Proving Temple's hypothesis for ¹A₁g, ³A₁g and ³T₁u in BeH₆⁸⁺ (centred octahedron, R = 2.5 bohr)

Two electrons move in the continuum around fixed nuclei: H(1) and H(2) are the poles of a regular octahedron and H(3), H(4), H(5) and H(6) go round its equator, all at a distance R from Be at its centre, where R = 2.5. In atomic units Ĥ = h₁ + h₂ + 1/r₁₂, with h = −∇²/2 − 4/r_Be − 1/r_H(1) − 1/r_H(2) − 1/r_H(3) − 1/r_H(4) − 1/r_H(5) − 1/r_H(6). Energies omit the nuclear repulsion, 6·4/2.5 + 12·1/3.536 + 3·1/5 ≈ 13.594. The point group is Oh, with Be at (0, 0, 0) and H(1) at (0, 2.50, 0) and the others placed by symmetry. In each of the sectors ¹A₁g (totally symmetric), ³A₁g and ³T₁u (transforming like z), the levels are E₀ ≤ E₁ ≤ …, with each multiplet counted once. How much repulsion must a bound on E₁ keep for Temple's inequality to bound E₀?

Bounds are rounded outwards (lower ones and ρ down, upper ones up). Gaps and widths come from the printed numbers, and the gaps are rounded up.

For a normalized ψ of K symmetrized correlated Gaussians, λ = ⟨Ĥ⟩ is an upper bound and r = (Ĥ − λ)ψ is the residual. If λ < ρ ≤ E₁, then (Ĥ − E₀)(Ĥ − ρ) ≥ 0, which gives Temple's E₀ ≥ λ − ‖r‖²/(ρ − λ). Even with half its kinetic energy, h is certified to stay above −24. So with T the electrons' kinetic energy and any s > 0, Ĥ + c ≥ (T + s)/2 for c = 48 + s/2. Dividing the product by Ĥ + c discounts the residual's short wavelengths, and gives the weighted bound E₀ ≥ λ − μ(ρ + c)/(ρ − λ) for a certified μ ≥ 2⟨r|(T + s)⁻¹|r⟩. Both norms are rounded up far enough to cover the rounding of λ.

The states of h below −2.48 are counted by the eigenvalues above 1 of its Birman–Schwinger kernel. Expanding that in 1428 Sturmians, with a bound on the rest, shows that eigenvalue number 18 is at most 0.968, so there are only 17: 3×a₁g + 3×t₁u + eg + t₂g. Gaussian orbitals |i⟩ approximate those, and eg + 2×a₁g + t₂g + 2×t₁u more, marked °, allow for correlation. Bounds on their residuals prove h ≥ Σ eᵢ|i⟩⟨i| − 2.48(1 − P), where P projects on all 30. These are the main ones used below, with their radius about the centre of charge, their mean inverse distance from each kind of centre (which shows where they sit) and their e:

orbital | √⟨r²⟩ | ⟨1/r_Be⟩ | ⟨1/r_H(1)⟩ | e
1a₁g | 0.433 | 4.00 | 0.40 | −10.402
2a₁g | 1.60 | 1.00 | 0.40 | −4.404
1t₁u | 1.36 | 1.00 | 0.40 | −4.404
2t₁u | 2.5 | 0.60 | 0.43 | −3.143
3a₁g | 2.6 | 0.67 | 0.41 | −3.019
3t₁u | 2.7 | 0.44 | 0.37 | −2.547
4a₁g° | 2.4 | 0.48 | 0.59 | −1.950
4t₁u° | 1.8 | 1.51 | 0.41 | −1.405
5a₁g° | 1.4 | 3.82 | 0.39 | −0.863
5t₁u° | 2.5 | 0.78 | 0.58 | −0.787

Without repulsion a configuration has its bare energy, the sum of its e. A state with an electron outside P is only known to lie above −10.402 − 2.48 = −12.882, a ceiling on every bound from these orbitals. Bazley's projection restores part of the repulsion: by Cauchy–Schwarz, 1/r₁₂ is at least the operator that is (Q r₁₂ Q)⁻¹ on a set Q of configurations and 0 elsewhere, so that replacement lowers every level. A bound is set either by an eigenvalue of the matrix inside Q or by something left outside. Q starts from the lowest two configurations. Each later step adds the lowest one outside if that holds the bound down, and otherwise the one that gains most at that step. The first few give a certificate: with their bare energies D on a diagonal and a rounded matrix M ≥ Q r₁₂ Q, completing squares in D + M⁻¹ − x leaves as many negative ones as there are eigenvalues below x. That is done with the exact M⁻¹ and shown rounded, without terms under 0.0005, and rounding M and x can leave it a little below the table's row for the same configurations. The conclusions use each table's last row, and not these short certificates. Each table also shows how far below λ the two bounds on E₀ fall with that ρ, rounded up.

¹A₁g has 5·6/2 (a₁g⊗a₁g) + 5·6/2 (t₁u⊗t₁u) + 2·3/2 (eg⊗eg) + 2·3/2 (t₂g⊗t₂g) = 36 configurations. With K = 64 (140 s), λ = −18.4555821, ‖r‖² = 1.56, s = 10, c = 53 and μ = 3.04×10⁻⁶.

added to Q | its bare energy | ρ set by | ρ | ρ − λ | Temple gap | weighted gap
nothing |  | 1a₁g 2a₁g | −14.806 | 3.6495821 | 0.428 | 0.0000319
(1a₁g)² | −10.402 − 10.402 = −20.804 | 1a₁g 2a₁g | −14.806 | 3.6495821 | 0.428 | 0.0000319
1a₁g 2a₁g | −10.402 − 4.404 = −14.806 | Q's matrix | −14.124 | 4.3315821 | 0.361 | 0.0000273
1a₁g 3a₁g | −10.402 − 3.019 = −13.421 | Q's matrix | −14.088 | 4.3675821 | 0.358 | 0.0000271
1a₁g 5a₁g° | −10.402 − 0.863 = −11.265 | Q's matrix | −14.045 | 4.4105821 | 0.354 | 0.0000269
(1t₁u)² | −4.404 − 4.404 = −8.808 | Q's matrix | −14.035 | 4.4205821 | 0.353 | 0.0000268
1a₁g 4a₁g° | −10.402 − 1.950 = −12.352 | Q's matrix | −14.030 | 4.4255821 | 0.353 | 0.0000268
all 36 |  | Q's matrix | −14.013 | 4.4425821 | 0.352 | 0.0000267

Dropping the repulsion already gives ρ > λ. For the first three, with x = −14.089:

rows of M | rows of M⁻¹, to four decimals | diagonal of D + M⁻¹ − x
0.548  −0.160  −0.093 | 1.9157  0.2405  0.1218 | −4.7993
−0.160  1.531  −0.506 | 0.2405  0.7310  0.1594 | 0.0140
−0.093  −0.506  2.461 | 0.1218  0.1594  0.4437 | 1.1117

The quadratic form is about −4.799(v₁ − 0.050v₂ − 0.025v₃)² + 1.115(v₃ + 0.148v₂)² + 0.0015v₂². Outside Q nothing is below the ceiling at −12.882, so E₁ ≥ −14.089, against the table's −14.088.

³A₁g has 5·4/2 (a₁g⊗a₁g) + 5·4/2 (t₁u⊗t₁u) + 2·1/2 (eg⊗eg) + 2·1/2 (t₂g⊗t₂g) = 22 configurations. With K = 64 (120 s), λ = −14.093481, ‖r‖² = 1.52, s = 10, c = 53 and μ = 1.19×10⁻⁵.

added to Q | its bare energy | ρ set by | ρ | ρ − λ | Temple gap | weighted gap
nothing |  | 1a₁g 3a₁g | −13.421 | 0.672481 | 2.27 | 0.000701
1a₁g 2a₁g | −10.402 − 4.404 = −14.806 | 1a₁g 3a₁g | −13.421 | 0.672481 | 2.27 | 0.000701
1a₁g 3a₁g | −10.402 − 3.019 = −13.421 | Q's matrix | −12.973 | 1.120481 | 1.36 | 0.000426
1a₁g 5a₁g° | −10.402 − 0.863 = −11.265 | Q's matrix | −12.923 | 1.170481 | 1.30 | 0.000408
1t₁u 4t₁u° | −4.404 − 1.405 = −5.809 | Q's matrix | −12.920 | 1.173481 | 1.30 | 0.000407
2t₁u 4t₁u° | −3.143 − 1.405 = −4.548 | Q's matrix | −12.918 | 1.175481 | 1.30 | 0.000406
1a₁g 4a₁g° | −10.402 − 1.950 = −12.352 | Q's matrix | −12.917 | 1.176481 | 1.30 | 0.000406
all 22 |  | Q's matrix | −12.915 | 1.178481 | 1.29 | 0.000405

Dropping the repulsion already gives ρ > λ. For the first three, with x = −12.923:

rows of M | rows of M⁻¹, to four decimals | diagonal of D + M⁻¹ − x
1.554  −0.491  −0.169 | 0.7239  0.1873  0.1954 | −1.1591
−0.491  2.471  −0.549 | 0.1873  0.5011  0.2663 | 0.0031
−0.169  −0.549  1.152 | 0.1954  0.2663  1.0236 | 2.6816

The quadratic form is about 2.682(v₃ + 0.073v₁ + 0.099v₂)² − 1.173(v₁ − 0.143v₂)² + 0.0006v₂². Outside Q nothing is below the ceiling at −12.882, so E₁ ≥ −12.923.

³T₁u has 5·5 (a₁g⊗t₁u) + 5·2 (t₁u⊗eg) + 5·2 (t₁u⊗t₂g) = 45 configurations. With K = 64 (45 s), λ = −13.97464, ‖r‖² = 2.40, s = 10, c = 53 and μ = 6.34×10⁻⁵.

added to Q | its bare energy | ρ set by | ρ | ρ − λ | Temple gap | weighted gap
nothing |  | 1a₁g 2t₁u | −13.545 | 0.42964 | 5.59 | 0.00583
1a₁g 1t₁u | −10.402 − 4.404 = −14.806 | 1a₁g 2t₁u | −13.545 | 0.42964 | 5.59 | 0.00583
1a₁g 2t₁u | −10.402 − 3.143 = −13.545 | Q's matrix | −13.071 | 0.90364 | 2.66 | 0.00281
1a₁g 4t₁u° | −10.402 − 1.405 = −11.807 | Q's matrix | −13.036 | 0.93864 | 2.56 | 0.00270
1a₁g 5t₁u° | −10.402 − 0.787 = −11.189 | Q's matrix | −13.026 | 0.94864 | 2.53 | 0.00268
1t₁u 3a₁g | −4.404 − 3.019 = −7.423 | Q's matrix | −13.025 | 0.94964 | 2.53 | 0.00267
1a₁g 3t₁u | −10.402 − 2.547 = −12.949 | Q's matrix | −13.024 | 0.95064 | 2.53 | 0.00267
all 45 |  | Q's matrix | −13.010 | 0.96464 | 2.49 | 0.00263

Dropping the repulsion already gives ρ > λ. For the first three, with x = −13.037:

rows of M | rows of M⁻¹, to four decimals | diagonal of D + M⁻¹ − x
1.344  −0.443  −0.150 | 0.8206  0.1836  0.1434 | −0.9484
−0.443  2.363  −0.491 | 0.1836  0.4955  0.1821 | −0.0125
−0.150  −0.491  1.487 | 0.1434  0.1821  0.7471 | 1.9771

The quadratic form is about 1.977(v₃ + 0.073v₁ + 0.092v₂)² − 0.959(v₁ − 0.178v₂)² + 0.0010v₂². Outside Q nothing is below 1a₁g 3t₁u at −12.949, so E₁ ≥ −13.037, against the table's −13.036.

Below, E₀ is enclosed by λ and the smallest gap. Separate Ritz calculations bound E₁ from above. The width of E₀'s enclosure is given relative to the ionization energy (the ion's ground energy, from a separate trial function, less this level's upper bound: −10.400 + 18.455 = 8.055 for ¹A₁g, −10.400 + 14.093 = 3.693 for ³A₁g, −10.400 + 13.974 = 3.574 for ³T₁u).

sector | leading configurations of E₀ → E₁ (uncertified) | E₀ | width | E₁ | E₁ − E₀
¹A₁g | (1a₁g)² (98%) → 1a₁g 2a₁g (91%) | [−18.4556088, −18.4555821] | 0.00033% | [−14.013, −13.965] | [4.442, 4.491]
³A₁g | 1a₁g 2a₁g (97%) → 1a₁g 3a₁g (97%) | [−14.093886, −14.093481] | 0.011% | [−12.915, −12.877] | [1.178, 1.217]
³T₁u | 1a₁g 1t₁u (94%) → 1a₁g 2t₁u (93%) | [−13.97727, −13.97464] | 0.074% | [−13.01, −12.971] | [0.964, 1.007]

The second Ritz value of ψ's Gaussians, −13.857 in ¹A₁g, is above E₁ and would be a false ρ. The lowest triplet is ³A₁g, as the same methods give ³T₁u ≥ −13.97727, ³Eg ≥ −13.333, ³T₂g ≥ −12.935 and at least −12.882 in every other sector.